Smearing bounds for a quantum plasma of two species

Point charges Z fill space on a rigid background of charge density −3/(4πr_s³), with Coulomb forces, in Hartree units. We bound the ground-state energy per particle, ε, at r_s = 0.1, 1, 3 and 40.

Species | Fixed share | Z | Mass | Statistics
A | 0.7 | 2 | 1 | Fermi, four flavours
B | 0.3 | 3 | 2 | Bose

Bounds are rounded outwards (lower ones down, upper ones up), and each species' trial energy is rounded up. Gaps come from the printed numbers.

Following Lieb and Narnhofer, smear each charge over a radius R, with a share Q(y) of it within yR. By Newton's theorem that lowers the repulsion, and with the self-energies Z²α/R added the electrostatic energy is positive. Here α = (1 + ∫₀¹Q²/y² dy)/2. The background costs ZβR²/(2r_s³) more, with β = ∫₀¹y² dQ. The best R = r_s∛(Zα/β) bounds the potential energy by −cZ^(5/3)/r_s, where c = (3/2)∛(α²β).

(a) The density ∝ (1 + 5y)(1 − y)² has Q = (20/7)y³ + (45/7)y⁴ − (108/7)y⁵ + (50/7)y⁶, so Q²/y² = (400/49)y⁴ + (1800/49)y⁵ − (2295/49)y⁶ − (7720/49)y⁷ + (16164/49)y⁸ − (10800/49)y⁹ + (2500/49)y¹⁰. Then 2α = 1 + 80/49 + 300/49 − 2295/343 − 965/49 + 1796/49 − 1080/49 + 2500/539 = 6115/3773, and β = 12/7 + 30/7 − 540/49 + 75/14 = 33/98. So ∛(α/β) = 1.340 and c ≤ 0.9071.

(b) The density ∝ y²(1 + 3y³)(1 − y³) has Q = (44/39)y⁵ + (55/39)y⁸ − (20/13)y¹¹, so Q²/y² = (1936/1521)y⁸ + (4840/1521)y¹¹ − (2255/1521)y¹⁴ − (2200/507)y¹⁷ + (400/169)y²⁰. Then 2α = 1 + 1936/13689 + 1210/4563 − 451/4563 − 1100/4563 + 400/3549 = 113014/95823, and β = 220/273 + 44/39 − 220/169 = 748/1183. So ∛(α/β) = 0.9770 and c ≤ 0.9054.

(c) The density ∝ y²(1 + 4y²)(1 − y⁵) has Q = (42/71)y⁵ + (120/71)y⁷ − (21/71)y¹⁰ − (70/71)y¹², so Q²/y² = (1764/5041)y⁸ + (10080/5041)y¹⁰ + (14400/5041)y¹² − (1764/5041)y¹³ − (10920/5041)y¹⁵ − (16800/5041)y¹⁷ + (441/5041)y¹⁸ + (2940/5041)y²⁰ + (4900/5041)y²². Then 2α = 1 + 196/5041 + 10080/55451 + 14400/65533 − 126/5041 − 1365/10082 − 2800/15123 + 441/95779 + 140/5041 + 4900/115943 = 2210485375/1890102786, and β = 30/71 + 280/213 − 35/142 − 60/71 = 275/426. So ∛(α/β) = 0.9676 and c ≤ 0.9066.

The uniform ball has α = β = 3/5 and c = 9/10, the best of these. Here ⟨Z^(5/3)⟩ = 0.7 × 3.17480 + 0.3 × 6.24025 = 4.09444, which one radius for all would raise to ∛(⟨Z²⟩²⟨Z⟩) = ∛(5.5² × 2.3) = 4.11293. Ideal Fermi seas bound the kinetic energy by (0.7 × 0.314946)/r_s² = 0.220462/r_s². From above, fermions take the best of a Fermi sea, a polarized one and a polarized determinant of Gaussians on a bcc lattice while bosons take a Bogoliubov state or a bcc crystal of Gaussians. The species are either mixed but independent, or apart in neutral domains, and the table has each one's energy per particle.

r_s | 0.1 | 1 | 3 | 40
ε ≥, uniform balls of one radius | −14.98 | −3.482 | −1.210 | −0.09241
ε ≥, (a) | −15.10 | −3.494 | −1.214 | −0.09272
ε ≥, (b) | −15.03 | −3.487 | −1.212 | −0.09254
ε ≥, (c) | −15.08 | −3.492 | −1.213 | −0.09267
ε ≥, uniform balls with R ∝ ∛Z | −14.81 | −3.465 | −1.204 | −0.09199
A mixed | 21.72 (sea) | −0.759 (polarized) | −0.486 (crystal) | −0.05372 (crystal)
B mixed | −14.97 (Bogoliubov) | −2.939 (crystal) | −1.141 (crystal) | −0.09768 (crystal)
ε ≤, mixed | 10.72 | −1.413 | −0.682 | −0.06690
A apart | 32.31 (sea) | −0.727 (polarized) | −0.542 (crystal) | −0.06272 (crystal)
B apart | −20.04 (Bogoliubov) | −3.750 (crystal) | −1.509 (crystal) | −0.13250 (crystal)
ε ≤, apart | 16.61 | −1.633 | −0.832 | −0.08365
best gap/(0.9⟨Z^(5/3)⟩/r_s) | 69% | 50% | 30% | 9.1%